A strict-correlation bound on the ground state of four electrons hopping on 10 sites of a square lattice

A finite lattice model has four spin-½ electrons, at most two per site. The sites are A (0,0), B (1,0), C (0,1), D (1,1), E (2,1), F (0,2), G (1,2), H (2,2), J (3,2), K (1,3):

  A B
  C D E
  F G H J
    K

The gate-screened pair energy 100(1/r − 1/√(r² + 4)) is rounded to w = 55, 30, 15, 11, 6, 6, 5, 3 at squared distances r² = 1, 2, 4, 5, 8, 9, 10, 13. A pair on one site has w = 110. A trap 6r² around D gives the rounded site energies v = A 12, B 6, C 6, D 0, E 6, F 12, G 6, H 12, J 30, K 24. With n_i counting the particles on site i, the Hamiltonian is Ĥ = T + Σ v_i n_i + W, where W is the total repulsion and T hops with amplitude −t = −20 along the bonds AB, AC, BD, CD, CF, DE, DG, EH, FG, GH, GK, HJ. E₀ is its lowest eigenvalue.

Bounds are rounded outwards (lower ones down, upper ones up). Gaps come from the printed numbers.

The pair energies are
    A   B   C   D   E   F   G   H   J   K
A 110  55  55  30  11  15  11   6   3   5
B     110  30  55  30  11  15  11   6   6
C         110  55  15  55  30  11   5  11
D             110  55  30  55  30  11  15
E                 110  11  30  55  30  11
F                     110  55  15   6  30
G                         110  55  15  55
H                             110  55  30
J                                 110  11
K                                     110

Upper bounds. Without hopping, the best configuration (list of occupied sites) is BCJK, with repulsion 30 + 6 + 6 + 5 + 11 + 11 = 69 and site energy 66, so E₀ ≤ 135. A trial vector from diagonalizing 2025 states of least |S_z| gives E₀ ≤ 29.58, with ⟨n⟩ = A 0.54, B 0.51, C 0.45, D 0.30, E 0.21, F 0.27, G 0.40, H 0.43, J 0.51, K 0.39 (rounding makes them total 4.01). Gaps are relative to the 105.42 that hopping gains.

Lower bounds. For any potential u, Ĥ = (T + Σ (v_i + u_i) n_i) + (W − Σ u_i n_i). The first part describes free fermions, and is at least the sum of its lowest filled levels, which are rounded down here. The second is classical, and is at least its minimum over the 615 configurations.
1. Take u = 0. The filled levels sum to −2·49.38 − 2·22.52 = −143.80. The classical minimum is 69, at BCJK. So E₀ ≥ −74.80 (gap 99.01%).
2. Take u = −v, which leaves bare hopping. The filled levels sum to −2·55.48 − 2·32.97 = −176.90. The classical minimum is 69 + 66 = 135, at BCJK. So E₀ ≥ −41.90 (gap 68%).
3. Take the mean field of the trial occupations, Σ_{j≠i} w_ij ⟨n_j⟩ + 55⟨n_i⟩, rounded and shifted: u = (28, 33, 48, 72, 34, 28, 59, 44, 0, 8). The filled levels sum to −2·2.52 + 2·11.94 = 18.84. The classical minimum is 126 − 172 = −46, at ADFH. So E₀ ≥ −27.16 (gap 54%).
4. Maximize over u, which is Kohn–Sham theory with the strictly correlated functional, and round: u = (29, 31, 41, 59, 42, 19, 50, 40, 0, 8). The filled levels sum to −2·7.89 + 2·10.42 = 5.06. The classical minimum is 126 − 147 = −21, at ADFH (tied with ADJK, AEGJ, BCGJ and BCHK). So E₀ ≥ −15.94 (gap 43%).

Before u is rounded, mixtures of the free ground states and of the classical minima share one density, A 0.53, B 0.47, C 0.47, D 0.33, E 0.19, F 0.33, G 0.46, H 0.54, J 0.46, K 0.21 (uncertified; rounding makes them total 3.99). The determinant of the filled levels is itself a trial state, with energy at most 54.1. The gap of 45.52 has two sources: the trial vector lies 14.24 above step 4's sum of levels and 31.28 above its classical minimum. Eight of the vector's likeliest configurations are
configuration | repulsion W | Σu | W − Σu above its minimum | probability
BCGJ | 30 + 15 + 6 + 30 + 5 + 15 = 101 | 122 | 0 | 0.038
BCJK | 30 + 6 + 6 + 5 + 11 + 11 = 69 | 80 | 10 | 0.033
BCHK | 30 + 11 + 6 + 11 + 11 + 30 = 99 | 120 | 0 | 0.032
BCGH | 30 + 15 + 11 + 30 + 11 + 55 = 152 | 162 | 11 | 0.027
ADJK | 30 + 3 + 5 + 11 + 15 + 11 = 75 | 96 | 0 | 0.026
ADGJ | 30 + 11 + 3 + 55 + 11 + 15 = 125 | 138 | 8 | 0.024
ACGJ | 55 + 11 + 3 + 30 + 5 + 15 = 119 | 120 | 20 | 0.022
ABGJ | 55 + 11 + 3 + 15 + 6 + 15 = 105 | 110 | 16 | 0.020

Changing the hopping, with u optimized anew and each gap relative to that hopping's gain:
t | E₀ ≥, with u = 0 | E₀ ≥, best u | E₀ ≤ | gap
1 | 79.0 | 131.643 | 134.558 | 660%
3 | 67.8 | 120.46 | 131.03 | 266%
10 | 11.5 | 67.87 | 98.52 | 84%
20 | −74.8 | −15.94 | 29.58 | 43%
30 | −162.4 | −100.92 | −49.50 | 28%
100 | −780.1 | −712.80 | −652.37 | 7.7%